A ±J spin glass on the simple cubic lattice, repeating every 27 sites

The infinite simple cubic lattice consists of the integer points (x, y, z), with metric R² = x² + y² + z². Spins σ = ±1 have H = −Σ J σσ′, with bonds on the pairs at R² = 1. The couplings have periods (3,0,0), (0,3,0) and (0,0,3). A cell's sites are a (0,0,0), b (1,0,0), c (2,0,0), d (0,1,0), e (1,1,0), f (2,1,0), g (0,2,0), h (1,2,0), i (2,2,0), j (0,0,1), k (1,0,1), l (2,0,1), m (0,1,1), n (1,1,1), o (2,1,1), p (0,2,1), q (1,2,1), r (2,2,1), s (0,0,2), t (1,0,2), u (2,0,2), v (0,1,2), w (1,1,2), x (2,1,2), y (0,2,2), z (1,2,2), A (2,2,2). Two letters name a bond, which may cross into the next cell. Unless listed, J = 1.

Sample 1: J = −1 on ac, ag, aj, bc, be, bt, ef, eh, ew, fi, gi, js, kl, lo, lr, nq, ox, pq, py, qr, qz, rA, st, sy, tu, tw, ux, uA, vw, wz, xA, yA.
Sample 2: J = −1 on ag, bk, cu, dg, dv, eh, en, ew, hz, lr, mn, tu.
Sample 3: J = −1 on ag, bk, cf, cu, df, ef, en, gp, iA, jl, jm, jp, kq, mo, vw, wz, xA.
Sample 4: J = −1 on ab, as, bk, de, ew, fx, iA, kl, no, nw, sv, tu, vx, wx, xA, yz, yA, zA.

Bound each sample's ground-state energy per cell, E₀, over all configurations of the infinite lattice.

Per cell, E = −S + 2W, where S is the sum of the strengths |J|, and W is that sum over the broken (positive) terms. A loop with a negative product of J is frustrated: it must break a bond. If such loops are weighted so that those through each term add to at most its strength, their total weight is at most W. Those tried here repeat no letter, and loops must close in the infinite lattice.

Sample 1 has S = 81. Its shortest candidates have 4 terms (abed, abhg, abkj, acfd, acig, acus, admj, bcfe, bcih, bcut, benk, bhzt, cfol, cfxu, ciAu, cirl, dehg, efih, efon, ehzw, firo, ghqp, girp, hirq, jkqp, jlom, jlrp, jlus, jmvs, jpys, klrq, knwt, kqzt, loxu, lrAu, mnwv, moxv, mpyv, noxw, nqzw, orAx, pqzy, prAy, qrAz, stwv, suAy, suxv, tuxw), and the best weights give W ≥ 1421/93. Allowing up to 6 terms (320 candidates) gives 16.
The certificate puts weight 1 on suAy; 1/2 on admj, abkj, acfd, acig, benk, bhzt, bcut, bcih, cfxu, ehzw, efon, efih, firo, ghqp, girp, jlom, klrq, mpyv, nqzw, noxw, qrAz, stwv, tuxw, agypjs, abedvs, dghqnm, jpqkts, jknmol, klrAzt, mproxv. So E₀ ≥ −81 + 2·16 = −49.
Setting σ = +1 only on b, f, j, k, n, o, r, t, w, x, and reversing all spins with each step of (3,0,0) or (0,3,0), breaks ab, bt, cf, ci, eh, en, ir, jm, lr, mn, ox, pq, py, qz, su, tw, so W = 16 and E₀ = −49. The shortest loops proved 95% of W. A ground state can break terms with spare strength only at zero density, and here these are cl, de, df, dg, dv, ew, fx, gy, iA, lu, vw, vx, vy, xA, yz.

Sample 2 has S = 81. Its shortest candidates have 4 terms (abhg, abkj, acig, acus, advs, agpj, agys, bclk, bewt, bhqk, bhzt, cfxu, ciAu, cirl, dfig, dfxv, dgpm, efih, efon, efxw, ehzw, ghzy, hiAz, jknm, jlrp, klrq, klut, lrAu, mnqp, mnwv, tuAz, tuxw), and the best weights give W ≥ 11. Breaking ag, be, bk, cu, dg, dv, ef, hz, lr, mn, tu in every cell would pay for these, but gives adenkj no break. Allowing up to 6 terms (300 candidates) gives 12.
The certificate puts weight 1 on advs, bewt, bclk, cfxu, dfig, efon, ghzy, jlrp, mnwv, tuAz, agpysj, dehqpm. So E₀ ≥ −81 + 2·12 = −57.
Setting σ = +1 on the whole cell breaks ag, bk, cu, dg, dv, eh, en, ew, hz, lr, mn, tu, so W = 12 and E₀ = −57. The shortest loops proved 92% of W.

Sample 3 has S = 81. Its shortest candidates have 4 terms (abhg, abkj, acig, aclj, acus, admj, agpj, agys, bclk, bcut, cfol, denm, dewv, dfig, dfxv, dgpm, efih, efxw, ehqn, ehzw, ghqp, giAy, girp, hiAz, jknm, jlom, jlus, jmvs, jpys, klrq, kqzt, mnwv, morp, moxv, nqzw, orAx, stwv, vxAy), and the best weights give W ≥ 15. Breaking ag, cl, cu, dm, fx, gi, hi, hq, jk, js, kq, mo, vw, wz, xA in every cell would pay for these, but gives acirlj no break. Allowing up to 6 terms (346 candidates) gives 16.
The certificate puts weight 1/2 on agys, abkj, abhg, acus, bclk, bcut, dgpm, denm, dewv, dfxv, dfig, ehqn, efxw, efih, ghqp, giAy, hiAz, jpys, jknm, jlus, jlom, kqzt, klrq, morp, nqzw, orAx, stwv, vxAy, acirpj, cfoxul, cfolri, stwzyv. So E₀ ≥ −81 + 2·16 = −49.
Setting σ = +1 only on a, b, d, e, g, h, j, and reversing all spins with each step of (0,0,3), breaks ac, ag, bc, cf, dm, fx, gi, hi, hq, jk, js, kq, mo, vw, wz, xA, so W = 16 and E₀ = −49. The shortest loops proved 94% of W. Strength is spare on ad, be, bh, bt, hz, kn, kt, mv, no, nw, pq, py, qr, rA, tu, tz, ux, uA, wx, yz, zA.

Sample 4 has S = 81. Its shortest candidates have 4 terms (abhg, acus, agys, bcut, benk, bewt, bhqk, cfxu, ciAu, dehg, denm, efon, efxw, ehzw, fiAx, ghzy, jmvs, klrq, knwt, mnwv, moxv, norq, noxw, nqzw, orAx, pqzy, prAy, qrAz, stwv, stzy, suAy, vwzy, vxAy, wxAz), and the best weights give W ≥ 23/2. Allowing up to 6 terms (290 candidates) gives 12.
The certificate puts weight 1 on agys, bhqk, bcut, dehg, fiAx, jmvs, knwt, norq, prAy, vwzy, abenmd, dfewxv. So E₀ ≥ −81 + 2·12 = −57.
Setting σ = +1 only on a, d, g, j, k, m, n, p, q, s, t, z, and reversing all spins with each step of (3,0,0) or (0,0,3), breaks cu, en, gh, hq, mv, py, qr, sy, tw, wx, wz, xA, so W = 12 and E₀ = −57. The shortest loops proved 96% of W.

All this took 4 s.